Sum-rule bounds on the polarizability of AlCN

AlCN is linear, in the order Al–C–N along z. It has Al–C = 2.03 Å and C–N = 1.17 Å. Ĥ is the Coulomb Hamiltonian of 8 electrons (18 more are frozen) in 8 orbitals: 8σ² 2π⁴ 9σ² of Hartree–Fock (RHF) in aug-cc-pVDZ, and the 4 virtual combinations spanning their coupled response to an electric field along z. Its rounded integrals define a finite-basis problem, not the continuum one. Energies are in Eh, with totals counted from E(RHF) = −334.233 Eh. The Fock levels are 8σ −0.547 (75% on N), 2π −0.463 (53% on N), 9σ −0.344 (87% on Al), v₁ 0.100, v₂ 0.130 and v₃ 0.391. Percentages are uncertified weights of orbitals on atoms and, below, of vectors in excitations i → a of the RHF determinant (only the largest are listed).

ψ is the lowest of 492 ¹A₁ states (in C₂v). An excited state n, at ω above it, has strength s = |⟨n|Z|ψ⟩|², where Z sums the electrons' coordinates. Bound α_zz = 2Σs/ω in atomic units, from the sums m_k = Σsωᵏ, which are expectation values in ψ, and a sharp floor under ω. Bounds are rounded outwards. Widths are taken from the printed bounds; other table entries, intermediate steps and diagnostics use unrounded values.

Z takes ψ into 491 excited ¹A₁ states, as 43% 9σ → v₂, 41% 2π → v₁ and 9.0% 8σ → v₃. The lowest (97% 2π → v₁) has ω ≥ Δ = 0.280. Both ψ and Δ come from an untimed diagonalization, and are then verified. The sums are m₀ = 10.1128, m₁ = 3.66624, m₂ = 1.46308 and m₃ = 0.668054. Putting every ω at Δ gives Unsöld's α_zz ≤ 2m₀/Δ = 20.226/0.280 ≈ 72.3. The mean is a₁ = m₁/m₀ = 0.36253, so by convexity α_zz ≥ 20.226/0.36253 ≈ 55.7. With the variance b₁² = m₂/m₀ − a₁² ≈ 0.01325, the worst case is a 2×2 matrix with elements a₁, b₁ and a* that has one level at Δ. That needs a* = 0.280 + 0.01325/(0.36253 − 0.280) ≈ 0.4405, so α_zz ≤ 20.226/(0.36253 − 0.01325/0.4405) ≈ 60.9. From m₃ the true element is a₂ ≈ 0.6650, and 20.226/(0.36253 − 0.01325/0.6650) ≈ 59.0 is a lower bound again. In general the sums through m_2k fix k Lanczos steps, and α_zz = 2m₀/(a₁ − b₁²/(a₂ − b₂²/…)). As the derivatives of 1/ω alternate in sign, this is too low when cut off after a_k (Gauss), and too high when closed by the a* that puts a pole at Δ (Radau):
k | a_k | b_k | a* | α_zz ≥ | ≤ | width/middle
1 | 0.3625 | 0.1151 | 0.4405 | 55.7 | 60.9 | 8.9%
2 | 0.6650 | 0.3869 | 0.9469 | 59.0 | 60.2 | 2.0%
3 | 1.302 | 0.5029 | 0.9912 | 59.75 | 59.99 | 0.40%
4 | 1.595 | 0.7919 | 1.319 | 59.886 | 59.955 | 0.12%
5 | 2.218 | 1.191 | 1.858 | 59.919 | 59.946 | 0.045%
6 | 3.095 | 1.208 | 1.460 | 59.9315 | 59.9408 | 0.016%

The 6 steps take 0.6 ms. At k = 2, Gauss puts the rounded strengths 9.08 at 0.324 and 1.03 at 0.704, and Radau 5.99 at 0.280, 4.06 at 0.472 and 0.06 at 1.223. The uncertified spectrum's main lines are 5.95 at 0.284 (95% 9σ → v₂), 2.93 at 0.433 (87% 2π → v₁) and 0.310 at 0.472 (82% 2π 9σ → v₁ v₂). Radau's pole at Δ gives 71% of its bound, but that level is dark. The upper side has 17% of the unrounded slack. The oscillator strengths sum to 2m₁ = 7.33, against 8 active electrons.

For comparison, coupled Hartree–Fock with all electrons and all of aug-cc-pVDZ gives α_zz = 63.6 (uncertified). At a frequency ν < 0.280, 2/ω becomes 1/(ω − ν) + 1/(ω + ν). At k = 6, the ν² coefficient of α_zz lies in [607.7, 609.6], and α_zz(ν) in:
ν | k = 1 | k = 2 | k = 6
0.084 | [58.9, 66.0] | [63.1, 65.0] | [64.592, 64.621]
0.17 | [71.5, 90.3] | [80.5, 87.7] | [86.24, 86.54]
0.25 | [106, 253] | [142, 236] | [207, 223]